# Onsager's bound, improved by the squares of the random-phase approximation: 6 electrons in 4 orbitals of carbonyl ylide

Carbonyl ylide (C₂H₄O, SMILES C=[O+][CH2-], with its heavy atoms numbered from the left). Bond lengths in Å: C1–O, O–C3 1.28. We keep 6 electrons in 4 localized RHF/def2-SVP orbitals, and freeze the other 18. Filled in the mean field: 1 = sp(O), 2 = π(C1–O–C3), 3 = p(C1) − p(C3). Empty: 4 = π*(C1–O–C3).

H = Σ h_pq E_pq + ½ Σ (pq|rs) (E_pq E_rs − δ_qr E_ps), where E_pq = a†_p↑ a_q↑ + a†_p↓ a_q↓. It is defined by these rounded integrals, in millihartree, with h_pq = h_qp and (pq|rs) = (qp|rs) = (rs|pq). Any others are zero.
h11 = −3440, h22 = −3090, h33 = −1914, h44 = −2198, h24 = 536
(11|11) = 877, (11|22) = 614, (11|33) = 320, (11|44) = 464, (22|22) = 599, (22|33) = 355, (22|44) = 470, (33|33) = 374, (33|44) = 383, (44|44) = 447
(12|12) = 46, (13|13) = 1, (14|14) = 26, (23|23) = 54, (24|24) = 115, (34|34) = 133
(11|24) = −192, (22|24) = −148, (33|24) = 22, (44|24) = −51
(12|14) = −33, (23|34) = 80

Proved bounds are rounded outwards, the gaps between them come from the printed numbers, and a number after “at most” is rounded up. Means, estimates and other approximate numbers below are rounded one at a time, so a list of them can miss its exact total in the last digit, and one that shows as zero may just be small. The bounds and gains that are used to compare choices come from unrounded coefficients, so a proof with rounded ones can differ from them. Choices that are combined are tuned again together, so their gains do not simply add.

The aim is to bound the lowest energy E of 6 electrons from below, by writing H as nonnegative operators plus a one-electron operator. Write E12 for E_pq with p = 1 and q = 2, n1 = E11, T12 = E12 + E21 and |A|² = A†A.

## The repulsion as a sum of squares

Measure the densities from their mean-field values: δn1 = n1 − 2, δn2 = n2 − 2, δn3 = n3 − 2 and δn4 = n4. Let X_pq be δn_p for p = q and T_pq for p < q, and W = ½ Σ (pq|rs) X_pq X_rs, summed over p ≤ q and r ≤ s. Then H − W = Σ h_pq E_pq + J − S. Here J is the mean field's Hartree potential less its Hartree energy, and S = ½ Σ (pr|rq) E_pq is the self-interaction:
J = −8856 + 3622 n1 + 3136 n2 + 2098 n3 + 2634 n4 − 636 T24
S = 475 n1 + 407 n2 + 281 n3 + 360.5 n4 − 76 T24

Completing the square in each X in turn (a Cholesky factorization) writes W as a sum of squares of Hermitian operators, whose weights are all positive: δn1 439, δn2 85, δn3 78, δn4 5.5, T12 23, T13 0.50, T14 1.2, T23 27, T24 1.3, T34 7.2. Dropping W, as Onsager did, leaves
H ≥ −8856 − 293 n1 − 361 n2 − 97 n3 + 75.5 n4 − 24 T24
A one-electron operator is least when the lowest eigenvectors of its matrix are filled with two electrons each. Its eigenvalues, rounded down, are −362.4, −293, −97 and 76.8, so E ≥ −8856 − 2·362.4 − 2·293 − 2·97 = −10360.8. Here and below, weights and slacks are shown rounded, but the weights' signs and the bounds on the eigenvalues were checked in exact arithmetic.

## A trial state

H is small enough to diagonalize numerically, so we use the ground state and its energy to choose a short trial state, allowing up to seven configurations and 26 determinants in all. For an upper bound, mix these configurations, where |2↑2↓⟩ means a†_1↑ a†_1↓ a†_2↑ a†_3↑ a†_3↓ a†_4↓ acting on the vacuum, and so on:
φ1 = |2220⟩
φ2 = |2202⟩
φ3 = |2022⟩
φ4 = |2↑2↓⟩ − |2↓2↑⟩
The determinant |2220⟩ has the energy −2·3440 − 2·3090 − 2·1914 + 877 + 599 + 374 + 4·614 + 4·320 + 4·355 − 2·46 − 2·1 − 2·54 = −10084. By the Slater–Condon rules, the lower triangle of ⟨φi|H + 10084|φj⟩ is
φ1: 0
φ2: 133, 369
φ3: 115, 54, 1026
φ4: 2, −160, 196, 1150
Take ψ = 50 φ1 − 16 φ2 − 4 φ3 − φ4. Then ⟨ψ|H + 10084|ψ⟩ = −143610 and ⟨ψ|ψ⟩ = 2774, so E ≤ −10084 − 143610/2774 ≤ −10135.7.

## Where the slack is

Dropping W treats every X as if it could stay at zero. But in |2220⟩ a transition density T_ia, from an orbital i to an emptier orbital a, has ⟨T_ia²⟩ = n_i − n_a, so the loss should be near ½ Σ (n_i − n_a)(ia|ia) = 26 + 115 + 133 = 274. The bounds are in fact about 225.1 apart, of which ⟨W⟩ in ψ is 183.4, and 41.6 is the one-electron operator's mean in ψ above its minimum. Rounding accounts for the remaining 0.1.

## Squares that nearly vanish on the ground state

The de-excitation E_ia gives zero on the mean-field state, so a square built around it wastes little. With a little T_ia added, w E_ia + c T_ia = (w + c) E_ia + c E_ai has the form of an annihilation operator of the random-phase approximation. For any C = Σ c_pq X_pq and w > 0,
|w E_ia + C|²/w = w E_ai E_ia + ½ (T_ia C + C T_ia) + C²/w + ½ [E_ai − E_ia, C].
The two middle terms come out of W. The commutator is a one-electron operator, by [E_pq, E_rs] = δ_qr E_ps − δ_ps E_rq. The first term has to be paid for by the gap between the two orbitals' levels, which are the coefficients of n_i and n_a in the bound on H above. The operator E_ai E_ia is at most 2, and vanishes if a is empty or i is full, so for any split w = u + v with u, v ≥ 0,
2u (2 − n_i) + 2v n_a − w E_ai E_ia ≥ 0.
Subtracting this from H raises level i by 2u and lowers level a by 2v. For an estimate take C = c T_ia alone. It uses up the term ½ K T_ia² of W, where K = (ia|ia), when c + c²/w = K/2, and its commutator c (n_a − n_i) then gains c for each electron that i has more than a. The levels meet when 2w + 2c reaches their gap Δ, which gives c = KΔ/(2K + 2Δ).

| excitation i → a | K | Δ | c | w | estimated gain |
| --- | --- | --- | --- | --- | --- |
| 1 → 4 | 26 | 368.5 | 12 | 172 | 24 |
| 2 → 4 | 115 | 436.5 | 45.5 | 173 | 91 |
| 3 → 4 | 133 | 172.5 | 37.5 | 49 | 75 |

Excitations that share an orbital have to share its distance from the Fermi level, so begin with the best set that share none, leaving out any that gains under a tenth as much as the largest. That is 2 → 4 alone, for an estimated gain of 91. Once T_ia² is used up, W can stay positive only if its other terms with T_ia go too. So each further X_pq enters C with about (ia|pq)/(1 + 2c/w), less whatever any other squares already take of that coupling. Since all the levels have to fit around one Fermi level, we take w and its split into u and v from a numerical optimization of every coefficient, and then tune them to suit this rule for C.

For 2 → 4 take u = 110 and v = 41:
440 − 220 n2 + 82 n4 − 151 E42E24 ≥ 0
|151 E24 + C24|²/151 ≥ 0, with C24 = 44.4 T24 − 121 δn1 − 93 δn2 + 14 δn3 − 32 δn4
½ [E42 − E24, C24] = −44.4 n2 + 44.4 n4 − 30.5 T24

Subtract all these nonnegative operators from H. An exact Cholesky factorization confirms that what remains of W is still a sum of squares. Its terms in the T_ia² are roughly
13 T14² + 0.045 T24² + 67 T34²
Dropping it leaves
H ≥ −9296 − 293 n1 − 96.6 n2 − 97 n3 − 50.9 n4 + 6.5 T24
Its eigenvalues, rounded down, are −293, −97.6, −97 and −50, so E ≥ −9296 − 2·293 − 2·97.6 − 2·97 = −10271.2.

The lower bound is at most 135.5 below the upper bound. Evaluating each nonnegative part in ψ shows where that slack lies.

| part | slack |
| --- | --- |
| the bound on E42E24 | 16.9 |
| the square for 2 → 4 | 15.4 |
| what remains of W | 92.5 |
| the one-electron part | 10.6 |
| rounding of the total and of the rows above | 0.1 |

## What to add next

- A square for another excitation takes its exchange integral out of W, but competes for the same gaps.
- The bound on E_ai E_ia is loose when both electrons have moved from i to a. Squares of pair operators can put that slack to use. A plain square leaves a loss of K − 2c = K²/(K + Δ), which is roughly twice the pair's true correlation energy, so they should win back about half of that.
- Any sum q of the δn is an integer, so q(q + 1) ≥ 0 and q(q − 1) ≥ 0. Subtracting a multiple of the first spends some of W to lower those orbitals' levels, and of the second to raise them, which can leave more room for u and v.
- A leftover term in T_ia lets the one-electron part mix i and a without paying any repulsion. Centring the squares on another density adds that density's potential, which can cancel the term.

With every coefficient optimized numerically, the inequalities used so far would give about −10270.3. The table has a selection of candidates. The last column is how much each candidate would add to that, optimized in the same way (computed, not proved).

| candidate | evidence | gain |
| --- | --- | --- |
| a square for 1 → 4 | what remains of W's T14² term is 23 in ψ, and level 4 is now 242 above level 1 | 16.3 |
| a square for 3 → 4 | what remains of W's T34² term is 55 in ψ, and level 4 is now 46 above level 3 | 64.1 |
| pair squares for 2 → 4 | ½ K²/(K + Δ) ≈ 12.0 | 7.0 |
| a downward shift of levels 2 and 4 | now at −97 and −51 | 0.0 |
| an upward shift of levels 2 and 4 | now at −97 and −51 | 0.0 |
| new centres | T24 has the coefficient 7, and level 4 is now 46 above level 2 | 3.1 |

Go through the best candidates in order of gain, keeping each that still adds enough to those already kept, up to three now and two more in a second and last round. What counts as enough is set afresh in each round, from its best gain and the distance to the upper bound. Take a square for 3 → 4 and a square for 1 → 4, for a bound of about −10185.9.

After that the others would add: pair squares for 2 → 4, 6.0; a downward shift of levels 2 and 4, 0.0; an upward shift of levels 2 and 4, 2.7; new centres, 4.0.

Take pair squares for 2 → 4 as well, for a bound of about −10179.9.

## The improved proof

Start again from Onsager's form of H, with new weights and with operators D in place of the C. The weights are found as before, and the D follow the same rule as the C. With that rule and the rounding, the proof can fall short of the optimized bound.

With the pair operator P_p = a_p↓ a_p↑, the bound on E_ai E_ia still holds after subtracting 2u |P_i†|² + 2v |P_a|². Put in their place 2u |P_i† + t P_a†|² + 2v |P_a + t P_i|², which nearly vanish if −t is near the amplitude for moving the pair from i to a. Since 2 (P_a†P_i + P_i†P_a) = T_ia² − 2 E_ai E_ia + n_a − n_i, 2|P_i|² ≤ n_i and 2|P_a†|² ≤ 2 − n_a, that gives
2u (2 − n_i) + 2v n_a + ½ s (T_ia² + n_a − n_i) + u t² (2 − n_a) + v t² n_i − w E_ai E_ia ≥ 0,
where s = 2 (u + v) t and w = u + v + s. We round u t² and v t² up.

For 2 → 4 take u = 110, v = 0 and s = 33, so that t ≈ 0.15:
445 − 236.5 n2 + 14 n4 + 16.5 T24² − 143 E42E24 ≥ 0
|143 E24 + D24|²/143 ≥ 0, with D24 = 33.2 T24 − 131 δn1 − 101 δn2 + 15 δn3 − 35 δn4
½ [E42 − E24, D24] = −33.2 n2 + 33.2 n4 − 33 T24

For 3 → 4 take u = 26 and v = 0:
104 − 52 n3 − 26 E43E34 ≥ 0
|26 E34 + D34|²/26 ≥ 0, with D34 = 30.5 T34 + 24 T23
½ [E43 − E34, D34] = −30.5 n3 + 30.5 n4 + 12 T24

For 1 → 4 take u = 130 and v = 0:
520 − 260 n1 − 130 E41E14 ≥ 0
|130 E14 + D14|²/130 ≥ 0, with D14 = 11.9 T14 − 28 T12
½ [E41 − E14, D14] = −11.9 n1 + 11.9 n4 − 14 T24

Subtract all these nonnegative operators from H. An exact Cholesky factorization confirms that what remains of W is still a sum of squares. Its terms in the T_ia² are roughly
0.011 T14² + 0.092 T24² + 0.22 T34²
Dropping it leaves
H ≥ −9925 − 21.1 n1 − 91.3 n2 − 14.5 n3 − 14.1 n4 + 11 T24
Its eigenvalues, rounded down, are −92.9, −21.1, −14.5 and −12.6, so E ≥ −9925 − 2·92.9 − 2·21.1 − 2·14.5 = −10182.

The lower bound is at most 46.3 below the upper bound. Evaluating each nonnegative part in ψ shows where that slack lies.

| part | slack |
| --- | --- |
| the bound on E42E24 | 1.0 |
| the square for 2 → 4 | 11.6 |
| the bound on E43E34 | 4.8 |
| the square for 3 → 4 | 17.1 |
| the bound on E41E14 | 0.0 |
| the square for 1 → 4 | 1.9 |
| what remains of W | 6.3 |
| the one-electron part | 3.5 |
| rounding of the total and of the rows above | 0.1 |

## Result

So −10182.0 ≤ E ≤ −10135.7 is proved for this Hamiltonian. The window is 46.3 millihartree wide, against the 51.7 by which the upper bound lies below the mean-field determinant. Diagonalizing in floating point gives E ≈ −10136.2, which isn't part of the proof.

# The same method for one Si–H σ bond and one lone pair of fluorosilane

Fluorosilane (FH₃Si, SMILES F[SiH3]). Its heavy atoms lie along y. Bond lengths in Å: Si–H3 1.45. We keep 4 electrons in 4 localized RHF/6-31G* orbitals, and freeze the other 22. Filled in the mean field: 1 = pz(F), 2 = σ(Si–H3). Empty: 3 = σ*(Si–H3), 4 = outer p(F). Outer orbitals lie beyond the valence shells.

H = Σ h_pq E_pq + ½ Σ (pq|rs) (E_pq E_rs − δ_qr E_ps), where E_pq = a†_p↑ a_q↑ + a†_p↓ a_q↓. It is defined by these rounded integrals, in millihartree, with h_pq = h_qp and (pq|rs) = (qp|rs) = (rs|pq). Any others are zero.
h11 = −1970, h22 = −1656, h33 = −983, h44 = −284, h12 = −30, h13 = 45, h14 = 222, h23 = 19, h24 = −2, h34 = −74
(11|11) = 861, (11|22) = 239, (11|33) = 279, (11|44) = 700, (22|22) = 600, (22|33) = 500, (22|44) = 258, (33|33) = 466, (33|44) = 284, (44|44) = 612
(12|12) = 1, (13|13) = 13, (14|14) = 165, (23|23) = 114, (24|24) = 8, (34|34) = 20
(11|12) = 6, (11|13) = −71, (11|14) = −220, (11|23) = 31, (11|24) = 9, (11|34) = 79, (22|12) = −9, (22|13) = 17, (22|23) = −80, (22|24) = −15, (22|34) = −45, (33|12) = −6, (33|13) = 12, (33|14) = −12, (33|23) = −62, (33|24) = −6, (33|34) = −31, (44|12) = 5, (44|13) = −51, (44|14) = −164, (44|23) = 28, (44|24) = 5, (44|34) = 59
(12|14) = 2, (12|23) = 8, (12|34) = 3, (13|14) = 37, (13|23) = −5, (13|24) = −1, (13|34) = −11, (14|23) = −1, (14|24) = −2, (14|34) = −31, (23|24) = −16, (23|34) = 15, (24|34) = 5

The aim is to bound the lowest energy E of 4 electrons from below, by writing H as nonnegative operators plus a one-electron operator.

## The repulsion as a sum of squares

Measure the densities from their mean-field values: δn1 = n1 − 2, δn2 = n2 − 2, δn3 = n3 and δn4 = n4. Then H − W = Σ h_pq E_pq + J − S.
J = −3878 + 2200 n1 + 1678 n2 + 1558 n3 + 1916 n4 − 6 T12 − 108 T13 − 440 T14 − 98 T23 − 12 T24 + 68 T34
S = 520 n1 + 361.5 n2 + 306.5 n3 + 402.5 n4 − 5 T12 − 41 T13 − 197.5 T14 − 68.5 T23 + 3.5 T24 + 24.5 T34

With exact Coulomb integrals W would be a sum of squares, but with these rounded ones, completing squares in the order δn1, δn2, δn3, δn4, T12, T13, T14, T23, T24, T34 gives the last of them the weight −2.1. A numerical search for a cheap repair leads us to add 0.5 T12² to W, and take it off again with T12² ≤ 8 − 2 n1 − 2 n2. This holds because T_pq² is at most 0, 1, 4, 1 and 0 when orbitals p and q hold 0, 1, 2, 3 and 4 electrons.

Completing the square in each X in turn (a Cholesky factorization) writes W as a sum of squares of Hermitian operators, whose weights are all positive: δn1 431, δn2 267, δn3 21, δn4 17, T12 0.84, T13 1.5, T14 27, T23 37, T24 1.3, T34 0.43. Dropping W, as Onsager did, leaves
H ≥ −3882 − 289 n1 − 338.5 n2 + 268.5 n3 + 1229.5 n4 − 31 T12 − 22 T13 − 20.5 T14 − 10.5 T23 − 17.5 T24 − 30.5 T34
Its eigenvalues, rounded down, are −354.5, −274.6, 268.6 and 1230.9, so E ≥ −3882 − 2·354.5 − 2·274.6 = −5140.2.

## A trial state

H is small enough to diagonalize numerically, so we use the ground state and its energy to choose a short trial state, allowing up to seven configurations and 26 determinants in all. For an upper bound, mix these configurations, where |02↑↓⟩ means a†_2↑ a†_2↓ a†_3↑ a†_4↓ acting on the vacuum, and so on:
φ1 = |2200⟩
φ2 = |2020⟩
φ3 = |0202⟩
φ4 = |02↑↓⟩ − |02↓↑⟩
The determinant |2200⟩ has the energy −2·1970 − 2·1656 + 861 + 600 + 4·239 − 2·1 = −4837. By the Slater–Condon rules, the lower triangle of ⟨φi|H + 4837|φj⟩ is
φ1: 0
φ2: 114, 1348
φ3: 165, 0, 3185
φ4: 74, 0, −178, 5112
Take ψ = 100 φ1 − 8 φ2 − 5 φ3 − 2 φ4. Then ⟨ψ|H + 4837|ψ⟩ = −194215 and ⟨ψ|ψ⟩ = 10097, so E ≤ −4837 − 194215/10097 ≤ −4856.2.

## Where the slack is

Dropping W treats every X as if it could stay at zero. But in |2200⟩ a transition density T_ia, from an orbital i to an emptier orbital a, has ⟨T_ia²⟩ = n_i − n_a, so the loss should be near ½ Σ (n_i − n_a)(ia|ia) = 13 + 165 + 114 + 8 = 300. The bounds are in fact about 284.0 apart, of which ⟨W⟩ in ψ is 264.0, and 19.9 is the one-electron operator's mean in ψ above its minimum. Making W positive costs 0.0. Rounding accounts for the remaining 0.1.

## Squares that nearly vanish on the ground state

| excitation i → a | K | Δ | c | w | estimated gain |
| --- | --- | --- | --- | --- | --- |
| 1 → 3 | 13 | 557.5 | 6.4 | 272 | 13 |
| 1 → 4 | 165 | 1518.5 | 74.4 | 685 | 149 |
| 2 → 3 | 114 | 607 | 48 | 256 | 96 |
| 2 → 4 | 8 | 1568 | 4 | 780 | 8 |

Excitations that share an orbital have to share its distance from the Fermi level, so begin with the best set that share none, leaving out any that gains under a tenth as much as the largest. That is 1 → 4 and 2 → 3, for an estimated gain of 245. Once T_ia² is used up, W can stay positive only if its other terms with T_ia go too. So each further X_pq enters C with about (ia|pq)/(1 + 2c/w), less whatever any other squares already take of that coupling.

For 1 → 4 take u = 25 and v = 430:
100 − 50 n1 + 860 n4 − 455 E41E14 ≥ 0
|455 E14 + C14|²/455 ≥ 0, with C14 = 71 T14 − 167 δn1 − 9 δn3 − 125 δn4 + 2 T12 + 28 T13 − 0.5 T23 − 2 T24 − 24 T34
½ [E41 − E14, C14] = −71 n1 + 71 n4 + T12 + 12 T13 − 21 T14 + T24 + 14 T34

For 2 → 3 take u = 210 and v = 19:
840 − 420 n2 + 38 n3 − 229 E32E23 ≥ 0
|229 E23 + C23|²/229 ≥ 0, with C23 = 47.1 T23 + 22 δn1 − 57 δn2 − 44 δn3 + 20 δn4 + 6 T12 − 3 T13 − 0.2 T14 − 11 T24 + 11 T34
½ [E32 − E23, C23] = −47.1 n2 + 47.1 n3 + 1.5 T12 + 3 T13 − 6.5 T23 − 5.5 T24 − 5.5 T34

Subtract all these nonnegative operators from H. An exact Cholesky factorization confirms that what remains of W is still a sum of squares. Its terms in the T_ia² are roughly
4.7 T13² + 0.42 T14² + 0.21 T23² + 3.5 T24²
Dropping it leaves
H ≥ −4822 − 168 n1 + 128.6 n2 + 183.4 n3 + 298.5 n4 − 33.5 T12 − 37 T13 + 0.5 T14 − 4 T23 − 13 T24 − 39 T34
Its eigenvalues, rounded down, are −175.7, 131.1, 175.4 and 311.5, so E ≥ −4822 − 2·175.7 + 2·131.1 = −4911.2.

The lower bound is at most 55.0 below the upper bound.

| part | slack |
| --- | --- |
| the bound on E41E14 | 2.7 |
| the square for 1 → 4 | 10.1 |
| the bound on E32E23 | 2.9 |
| the square for 2 → 3 | 6.6 |
| making W positive | 0.0 |
| what remains of W | 18.8 |
| the one-electron part | 13.9 |

## What to add next

With every coefficient optimized numerically, the inequalities used so far would give about −4909.4. The table has a selection of candidates. The last column is how much each candidate would add to that, optimized in the same way (computed, not proved).

| candidate | evidence | gain |
| --- | --- | --- |
| a square for 1 → 3 | what remains of W's T13² term is 9 in ψ, and level 3 is now 351 above level 1 | 18.4 |
| a square for 2 → 4 | what remains of W's T24² term is 7 in ψ, and level 4 is now 170 above level 2 | 9.6 |
| pair squares for 1 → 4 | ½ K²/(K + Δ) ≈ 8.1 | 9.3 |
| pair squares for 2 → 3 | ½ K²/(K + Δ) ≈ 9.0 | 8.1 |
| a downward shift of levels 2 and 3 | now at 129 and 183 | 0.0 |
| an upward shift of levels 2 and 3 | now at 129 and 183 | 0.0 |
| new centres | T13 has the coefficient −37, and level 3 is now 351 above level 1 | 1.8 |

Take a square for 1 → 3, a square for 2 → 4 and pair squares for 1 → 4, for a bound of about −4874.2.

After that the others would add: pair squares for 2 → 3, 7.7; a downward shift of levels 2 and 3, 0.0; an upward shift of levels 2 and 3, 0.0; new centres, 0.4.

Take pair squares for 2 → 3 as well, for a bound of about −4866.5.

## The improved proof

Start again from Onsager's form of H, with new weights and with operators D in place of the C.

For 1 → 4 take u = 22, v = 490 and s = 70, so that t ≈ 0.07:
88.4 − 76.7 n1 + 1014.8 n4 + 35 T14² − 582 E41E14 ≥ 0
|582 E14 + D14|²/582 ≥ 0, with D14 = 43.9 T14 − 187 δn1 − δn2 − 11 δn3 − 140 δn4 + 2 T12 + 28.8 T13 − 0.5 T23 − 1.6 T24 − 26 T34
½ [E41 − E14, D14] = −43.9 n1 + 43.9 n4 + 0.8 T12 + 13 T13 − 23.5 T14 + T24 + 14.4 T34

For 2 → 3 take u = 170, v = 42 and s = 45, so that t ≈ 0.11:
684 − 362 n2 + 104.5 n3 + 22.5 T23² − 257 E32E23 ≥ 0
|257 E23 + D23|²/257 ≥ 0, with D23 = 30.5 T23 + 24 δn1 − 66 δn2 − 50 δn3 + 22 δn4 + 6 T12 − 3.2 T13 − 0.2 T14 − 11.7 T24 + 12 T34
½ [E32 − E23, D23] = −30.5 n2 + 30.5 n3 + 1.6 T12 + 3 T13 − 8 T23 − 6 T24 − 5.85 T34

For 1 → 3 take u = 68 and v = 0:
272 − 136 n1 − 68 E31E13 ≥ 0
|68 E13 + D13|²/68 ≥ 0, with D13 = 4.6 T13 − 45 δn1 + 13 δn2 + 10 δn3 − 32 δn4 + 3.4 T14 − 0.9 T23 − 0.7 T24 − 7 T34
½ [E31 − E13, D13] = −4.6 n1 + 4.6 n3 + 0.45 T12 − 27.5 T13 + 3.5 T14 + 1.7 T34

For 2 → 4 take u = 0 and v = 28:
56 n4 − 28 E42E24 ≥ 0
|28 E24 + D24|²/28 ≥ 0, with D24 = 2.8 T24 + 8 δn1 − 17 δn2 − 9 δn3 + 5 δn4 − 0.3 T13 − 0.1 T14 − 1.3 T23 + 5 T34
½ [E42 − E24, D24] = −2.8 n2 + 2.8 n4 + 0.05 T12 − 2.5 T23 − 11 T24 − 0.65 T34

Subtract all these nonnegative operators from H. An exact Cholesky factorization confirms that what remains of W is still a sum of squares. Its terms in the T_ia² are roughly
0.12 T13² + 0.12 T14² + 0.31 T23² + 0.38 T24²
Dropping it leaves
H ≥ −4926.4 − 27.8 n1 + 56.8 n2 + 128.9 n3 + 112 n4 − 33.9 T12 − 10.5 T13 − 0.5 T14 − 1.5 T24 − 40.1 T34
Its eigenvalues, rounded down, are −40.4, 68.4, 80 and 161.8, so E ≥ −4926.4 − 2·40.4 + 2·68.4 = −4870.4.

The lower bound is at most 14.2 below the upper bound.

| part | slack |
| --- | --- |
| the bound on E41E14 | 1.0 |
| the square for 1 → 4 | 1.5 |
| the bound on E32E23 | 0.6 |
| the square for 2 → 3 | 1.6 |
| the bound on E31E13 | 0.8 |
| the square for 1 → 3 | 0.8 |
| the bound on E42E24 | 0.3 |
| the square for 2 → 4 | 0.7 |
| making W positive | 0.0 |
| what remains of W | 3.0 |
| the one-electron part | 3.7 |
| rounding of the total and of the rows above | 0.2 |

## Result

So −4870.4 ≤ E ≤ −4856.2 is proved for this Hamiltonian. The window is 14.2 millihartree wide, against the 19.2 by which the upper bound lies below the mean-field determinant. Diagonalizing in floating point gives E ≈ −4856.9, which isn't part of the proof.